4-state Potts model on the layered tetragonal lattice, with J₁, J₂, J₃, J₄ and J₅

The infinite layered tetragonal lattice consists of the integer points (x, y, z), with metric R² = 2x² + 2y² + 3z². Each site has one of 4 colours s, and H = Σ J δ(sᵢ, sⱼ), counting each pair once, with couplings labelled by symmetry class.

class | R² | example | pairs per site
1 | 2 | (0,0,0) to (1,0,0) | 2
2 | 3 | (0,0,0) to (0,0,1) | 1
3 | 4 | (0,0,0) to (1,1,0) | 2
4 | 5 | (0,0,0) to (1,0,1) | 4
5 | 7 | (0,0,0) to (1,1,1) | 4

Bound the ground-state energy per site, E₀, for (J₁, J₂, J₃, J₄, J₅) = (6, −1, 6, −5, −4), (−2, −1, 2, −2, 2), (4, −2, 1, −3, 2) and (−4, −3, 1, −2, 1).

With spatial averages P = ⟨δ(sᵢ, sⱼ)⟩, the energy per site is E = 2J₁P₁ + J₂P₂ + 2J₃P₃ + 4J₄P₄ + 4J₅P₅. An inequality that holds in every state of a small cluster can be averaged over all the cluster's symmetry images. That makes it a linear constraint on these moments in any configuration, periodic or not. Below, a, b, c, … are the values on a cluster's sites, in order, and brackets give the classes of their pairs. Each step adds a constraint that the last optimum violates, and minimizes E again. The steps were picked from a wider search, with the final certificate known.

For (6, −1, 6, −5, −4), E = 12P₁ − P₂ + 12P₃ − 20P₄ − 16P₅. Term by term, E ≥ −37 at the moments (P₁, P₂, P₃, P₄, P₅) = (0, 1, 0, 1, 1).
On the right triangle a (0,0,0), b (0,1,0), c (1,0,1) [ab in class 1; ac in 4; bc in 5], weights 1, 1, −1 give ⟨Σ N²⟩ = 3 + 2P₁ − 2P₄ − 2P₅ ≥ 1, or L₁ = 1 + P₁ − P₄ − P₅ ≥ 0. Here N is the total weight of the sites of one colour, and 4 integers with a given sum have the least Σ N² when as equal as possible. It was −1 at the last optimum; now linear programming gives E ≥ −25 at (1, 1, 0, 1, 1).
On the triangle a (1,0,0), b (0,1,0), c (0,0,1) [ab in 3; ac, bc in 4], weights 1, 1, −1 give ⟨Σ N²⟩ = 3 + 2P₃ − 4P₄ ≥ 1, or L₂ = 1 + P₃ − 2P₄ ≥ 0. It was −1; now E ≥ −21 at (1/2, 1, 0, 1/2, 1).
On (0,0,0), (1,1,0), (0,0,1) [ac in 2; ab in 3; bc in 5], weights 1, 1, −1 give ⟨Σ N²⟩ = 3 − 2P₂ + 2P₃ − 2P₅ ≥ 1, or L₃ = 1 − P₂ + P₃ − P₅ ≥ 0. It was −1; now E ≥ −20 at (1/2, 0, 0, 1/2, 1).
The certificate is E + 20 = 12L₁ + 4L₂ + L₃ + 7P₃ + 3(1 − P₅), in which no term is negative. From above, a search of periodic cells suggests colour 1 where y + z ≡ 0 mod 2; otherwise colour 2 (2-site cell). Per cell 2 of 4, 0 of 2, 0 of 4, 4 of 8 and 8 of 8 pairs are alike, which matches the optimum, so E₀ = −20.
Relative to the ordering energy (a uniformly random configuration’s energy minus this one’s), −13/4 + 20 = 67/4, the gap went 101%, 30%, 6.0%, 0, and dropping one constraint reopens it to 36% (L₁), 24% (L₂) or 6.0% (L₃). For general couplings the multipliers are 2J₁ on L₁, −J₁ − 2J₄ on L₂, −J₂ on L₃, J₁ + J₂ + 2J₃ + 2J₄ on P₃ and J₂ − 2J₁ − 4J₅ on (1 − P₅). Varying J₂ alone, the proof holds for −4 ≤ J₂ ≤ 0.

For (−2, −1, 2, −2, 2), E = −4P₁ − P₂ + 4P₃ − 8P₄ + 8P₅. With L₁ to L₃, E ≥ −9 at (1, 1, 0, 1/2, 0).
On the sites of L₁, weights −1, 1, 1 give ⟨Σ N²⟩ = 3 − 2P₁ − 2P₄ + 2P₅ ≥ 1, or L₄ = 1 − P₁ − P₄ + P₅ ≥ 0. It was −1/2; now E ≥ −7 at (1/2, 1, 0, 1/2, 0).
The certificate is E + 7 = 2L₂ + 4L₄ + (1 − P₂) + 2P₃ + 4P₅. Take colour 1 where y ≡ 0 mod 2; otherwise colour 2 (2-site cell). Per cell 2 of 4, 2 of 2, 0 of 4, 4 of 8 and 0 of 8 pairs are alike, which matches the optimum, so E₀ = −7.
Relative to the ordering energy, −1/4 + 7 = 27/4, the gap went 30%, 0, and dropping one constraint reopens it to 30% (L₂) or 30% (L₄). The simpler choice of colour 1 everywhere has moments (1, 1, 1, 1, 1), so the certificate's nonzero terms are P₃ = 1 and P₅ = 1, and it lies 2·1 + 4·1 = 6 above the lower bound.

For (4, −2, 1, −3, 2), E = 8P₁ − 2P₂ + 2P₃ − 12P₄ + 8P₅. With L₁ to L₄, E ≥ −12 at (0, 1, 1, 1, 0).
On (0,0,0), (1,0,0), (0,0,1) [ab in 1; ac in 2; bc in 4], weights 1, 1, −1 give ⟨Σ N²⟩ = 3 + 2P₁ − 2P₂ − 2P₄ ≥ 1, or L₅ = 1 + P₁ − P₂ − P₄ ≥ 0. It was −1; now E ≥ −10 at (0, 0, 1, 1, 0).
The certificate is E + 10 = 2L₂ + 2L₅ + 6P₁ + 6(1 − P₄) + 8P₅. Take colour 1 where x + y + z ≡ 0 mod 2; otherwise colour 2 (2-site cell). Per cell 0 of 4, 0 of 2, 4 of 4, 8 of 8 and 0 of 8 pairs are alike, which matches the optimum, so E₀ = −10.
Relative to the ordering energy, 1 + 10 = 11, the gap went 18%, 0, and dropping one constraint reopens it to 18% (L₂) or 18% (L₅). As P₂ = −L₅ + P₁ + (1 − P₄), and P₂ ≥ 0 always, any configuration within ε of E₀ has 0 ≤ P₂ ≤ (1/6)ε.

For (−4, −3, 1, −2, 1), E = −8P₁ − 3P₂ + 2P₃ − 8P₄ + 4P₅. With L₁ to L₅, E ≥ −13 at (1, 1, 1, 1, 1).
The certificate is E + 13 = 2L₂ + 4L₄ + 4(1 − P₁) + 3(1 − P₂). Take colour 1 everywhere. Per cell 2 of 2, 1 of 1, 2 of 2, 4 of 4 and 4 of 4 pairs are alike, which matches the optimum, so E₀ = −13.
Relative to the ordering energy, −13/4 + 13 = 39/4, dropping one constraint reopens the gap to 41% (L₄). Dropping just L₂ costs nothing. For general couplings the multipliers are −2J₃ − 4J₄ − 4J₅ on L₂, 4J₃ + 4J₄ + 4J₅ on L₃, 4J₃ + 4J₄ + 8J₅ on L₄, −2J₁ − 4J₃ − 4J₄ − 8J₅ on (1 − P₁) and −J₂ − 4J₃ − 4J₄ − 4J₅ on (1 − P₂). Varying J₄ alone, the proof holds for −2 ≤ J₄ ≤ −3/2.

The searches whose results were kept took under 0.01 s, with candidate clusters and inequalities already listed.